The vorticity at which a superconducting disc nucleates in a uniform field

The linearized Ginzburg–Landau operator H = (−i∇ − A)² acts on the continuum disc r < 1, with ∂ψ/∂r = 0 at r = 1. The field is B = 14, plus a line of 2/3 flux quanta at the centre, where ψ vanishes, so A_φ = (2/3)/r + 7r. Which angular factor e^(imφ) has the lowest level E, and what is E?

Bounds, including those on the potential, are rounded outwards (lower ones down, upper ones up). Gaps come from the printed numbers.

The enclosed flux is Φ = 2/3 + 7r² quanta, and sector m has the potential (m − Φ)²/r². Since 2/3 ≤ Φ ≤ 23/3, any m < 0 or m > 8 has a higher potential everywhere than the nearer of those two, and can't be lowest. Put x = r² and write the radial function as r^|m − 2/3| f(x). For f > 0 obeying the boundary conditions, a sector's lowest level lies within the range of Hf/f (Barta). When its numerator and denominator are expanded in x^j(1 − x)^(n − j), with n the larger degree, Hf/f is a weighted mean of the ratios of their coefficients. Numerical solutions suggest separating the sectors at 7.5.

The potential alone exceeds 18.6 for m = 0.

m = 5: Hf = [−12x f″ − 64f′ − (182 − 147x)f]/3, with f′(1) = −(13/6)f(1).
  f = 101 − 319x + 515x² − 544x³ + 402x⁴ − 203x⁵ + 63x⁶ − 9x⁷, f′ = −319 + 1030x − 1632x² + 1608x³ − 1015x⁴ + 378x⁵ − 63x⁶,
  Hf/f = (2034 − 5375x + 2993x² + 13913x³ − 39452x⁴ + 49168x⁵ − 32739x⁶ + 10899x⁷ − 1323x⁸)/(303 − 957x + 1545x² − 1632x³ + 1206x⁴ − 609x⁵ + 189x⁶ − 27x⁷).
The ratios are 2034/303 ≈ 6.71, 10897/1467 ≈ 7.43, 22320/3330 ≈ 6.70, 32900/4509 ≈ 7.30, 29263/3936 ≈ 7.43, 16129/2268 ≈ 7.11, 6155/840 ≈ 7.33, 1287/183 ≈ 7.03, 118/18 ≈ 6.56, all below 7.5.

m = 1: Hf = [−12x f″ − 16f′ − (14 − 147x)f]/3, with f′(1) = −(1/6)f(1).
  f = 50 − 122x + 127x² − 63x³ + 14x⁴, f′ = −122 + 254x − 189x² + 56x³,
  Hf/f = (1252 + 1946x − 12152x² + 16639x³ − 9457x⁴ + 2058x⁵)/(150 − 366x + 381x² − 189x³ + 42x⁴).
The ratios are 1252/150 ≈ 8.35, 8206/384 ≈ 21.37, 8152/417 ≈ 19.55, 4379/258 ≈ 16.97, 1409/93 ≈ 15.15, 286/18 ≈ 15.89, all above 7.5.

m = 2: Hf = [−12x f″ − 28f′ − (56 − 147x)f]/3, with f′(1) = −(2/3)f(1).
  f = 31 − 88x + 117x² − 86x³ + 35x⁴ − 6x⁵, f′ = −88 + 234x − 258x² + 140x³ − 30x⁴,
  Hf/f = (728 + 125x − 6072x² + 13055x³ − 12322x⁴ + 5481x⁵ − 882x⁶)/(93 − 264x + 351x² − 258x³ + 105x⁴ − 18x⁵).
The ratios are 728/93 ≈ 7.83, 4493/294 ≈ 15.28, 5473/426 ≈ 12.85, 4577/366 ≈ 12.51, 2581/192 ≈ 13.44, 707/60 ≈ 11.78, 113/9 ≈ 12.56, all above 7.5.

m = 3: Hf = [−12x f″ − 40f′ − (98 − 147x)f]/3, with f′(1) = −(7/6)f(1).
  f = 70 − 213x + 325x² − 302x³ + 177x⁴ − 60x⁵ + 9x⁶, f′ = −213 + 650x − 906x² + 708x³ − 300x⁴ + 54x⁵,
  Hf/f = (1660 − 2636x − 5177x² + 23563x³ − 35340x⁴ + 26499x⁵ − 9702x⁶ + 1323x⁷)/(210 − 639x + 975x² − 906x³ + 531x⁴ − 180x⁵ + 27x⁶).
The ratios are 1660/210 ≈ 7.90, 8984/831 ≈ 10.81, 13867/1551 ≈ 8.94, 16238/1734 ≈ 9.36, 12522/1227 ≈ 10.21, 5407/552 ≈ 9.80, 1447/147 ≈ 9.84, 190/18 ≈ 10.56, all above 7.5.

m = 4: Hf = [−12x f″ − 52f′ − (140 − 147x)f]/3, with f′(1) = −(5/3)f(1).
  f = 124 − 389x + 638x² − 702x³ + 569x⁴ − 344x⁵ + 148x⁶ − 40x⁷ + 5x⁸, f′ = −389 + 1276x − 2106x² + 2276x³ − 1720x⁴ + 888x⁵ − 280x⁶ + 40x⁷,
  Hf/f = (2868 − 8976x + 13553x² − 8222x³ − 10854x⁴ + 32347x⁵ − 36568x⁶ + 21916x⁷ − 6580x⁸ + 735x⁹)/(372 − 1167x + 1914x² − 2106x³ + 1707x⁴ − 1032x⁵ + 444x⁶ − 120x⁷ + 15x⁸).
The ratios are 2868/372 ≈ 7.71, 16836/2181 ≈ 7.72, 44993/5970 ≈ 7.54, 76233/9864 ≈ 7.73, 83139/10785 ≈ 7.71, 62150/8085 ≈ 7.69, 32451/4152 ≈ 7.82, 10957/1410 ≈ 7.77, 2209/288 ≈ 7.67, 219/27 ≈ 8.11, all above 7.5.

m = 6: Hf = [−12x f″ − 76f′ − (224 − 147x)f]/3, with f′(1) = −(8/3)f(1).
  f = 127 − 414x + 682x² − 733x³ + 550x⁴ − 282x⁵ + 89x⁶ − 13x⁷, f′ = −414 + 1364x − 2199x² + 2200x³ − 1410x⁴ + 534x⁵ − 91x⁶,
  Hf/f = (3016 − 8627x + 6274x² + 18046x³ − 56111x⁴ + 71394x⁵ − 47922x⁶ + 15995x⁷ − 1911x⁸)/(381 − 1242x + 2046x² − 2199x³ + 1650x⁴ − 846x⁵ + 267x⁶ − 39x⁷).
The ratios are 3016/381 ≈ 7.92, 15501/1806 ≈ 8.58, 30333/4020 ≈ 7.55, 43419/5331 ≈ 8.14, 37404/4545 ≈ 8.23, 19841/2550 ≈ 7.78, 7445/915 ≈ 8.14, 1502/192 ≈ 7.82, 154/18 ≈ 8.56, all above 7.5.

m = 7: Hf = [−12x f″ − 88f′ − (266 − 147x)f]/3, with f′(1) = −(19/6)f(1).
  f = 163 − 541x + 869x² − 854x³ + 530x⁴ − 192x⁵ + 31x⁶, f′ = −541 + 1738x − 2562x² + 2120x³ − 960x⁴ + 186x⁵,
  Hf/f = (4250 − 5933x − 23737x² + 92027x³ − 135958x⁴ + 101454x⁵ − 36470x⁶ + 4557x⁷)/(489 − 1623x + 2607x² − 2562x³ + 1590x⁴ − 576x⁵ + 93x⁶).
The ratios are 4250/489 ≈ 8.69, 23817/1800 ≈ 13.23, 29915/3138 ≈ 9.53, 33097/3243 ≈ 10.21, 24870/2067 ≈ 12.03, 8627/816 ≈ 10.57, 2139/183 ≈ 11.69, 190/18 ≈ 10.56, all above 7.5.

m = 8: Hf = [−12x f″ − 100f′ − (308 − 147x)f]/3, with f′(1) = −(11/3)f(1).
  f = 101 − 338x + 530x² − 491x³ + 277x⁴ − 88x⁵ + 12x⁶, f′ = −338 + 1060x − 1473x² + 1108x³ − 440x⁴ + 72x⁵,
  Hf/f = (2692 + 231x − 30274x² + 78450x³ − 92373x⁴ + 56303x⁵ − 16632x⁶ + 1764x⁷)/(303 − 1014x + 1590x² − 1473x³ + 831x⁴ − 264x⁵ + 36x⁶).
The ratios are 2692/303 ≈ 8.88, 19075/1107 ≈ 17.23, 27644/1869 ≈ 14.79, 24765/1872 ≈ 13.23, 17527/1164 ≈ 15.06, 7141/444 ≈ 16.08, 1515/96 ≈ 15.78, 161/9 ≈ 17.89, all above 7.5.

So the ground state has m = 5. Polynomials fitted to flatten Hf/f about the numerical energies, checked exactly, for it and for m = 4, which lies about 0.676 higher:
degree | E ≥ | E ≤ | m = 4 level ≥ | ≤ | E's gap/splitting | seconds
3 | −10 | 15 | −6 | 14 | 37 | 0.007
4 | 3.4 | 9.7 | 4.7 | 9.9 | 9.3 | 0.01
6 | 6.98 | 7.18 | 7.67 | 7.84 | 0.30 | 0.01
8 | 7.0805 | 7.0836 | 7.7562 | 7.7589 | 0.0046 | 0.02
11 | 7.0820223 | 7.0820248 | 7.7575480 | 7.7575501 | 3.7e-6 | 0.03

The candidate sectors' lowest levels are about 31.844 (m = 0), 13.544 (m = 1), 12.024 (m = 2), 9.696 (m = 3), 7.758 (m = 4), 7.082 (m = 5), 8.091 (m = 6), 10.980 (m = 7) and 15.845 (m = 8). The commutator bound H ≥ B would claim 14, which is false here: it omits a boundary term.

The lowest sector as B is scaled, with the flux line fixed:
factor | m | lower | upper
0.3 | 1 | 1.7667 | 1.7668
0.55 | 2 | 3.8232 | 3.8233
0.85 | 4 | 5.9166 | 5.9167
1 | 5 | 7.0820 | 7.0821
1.1 | 5 | 8.0523 | 8.0524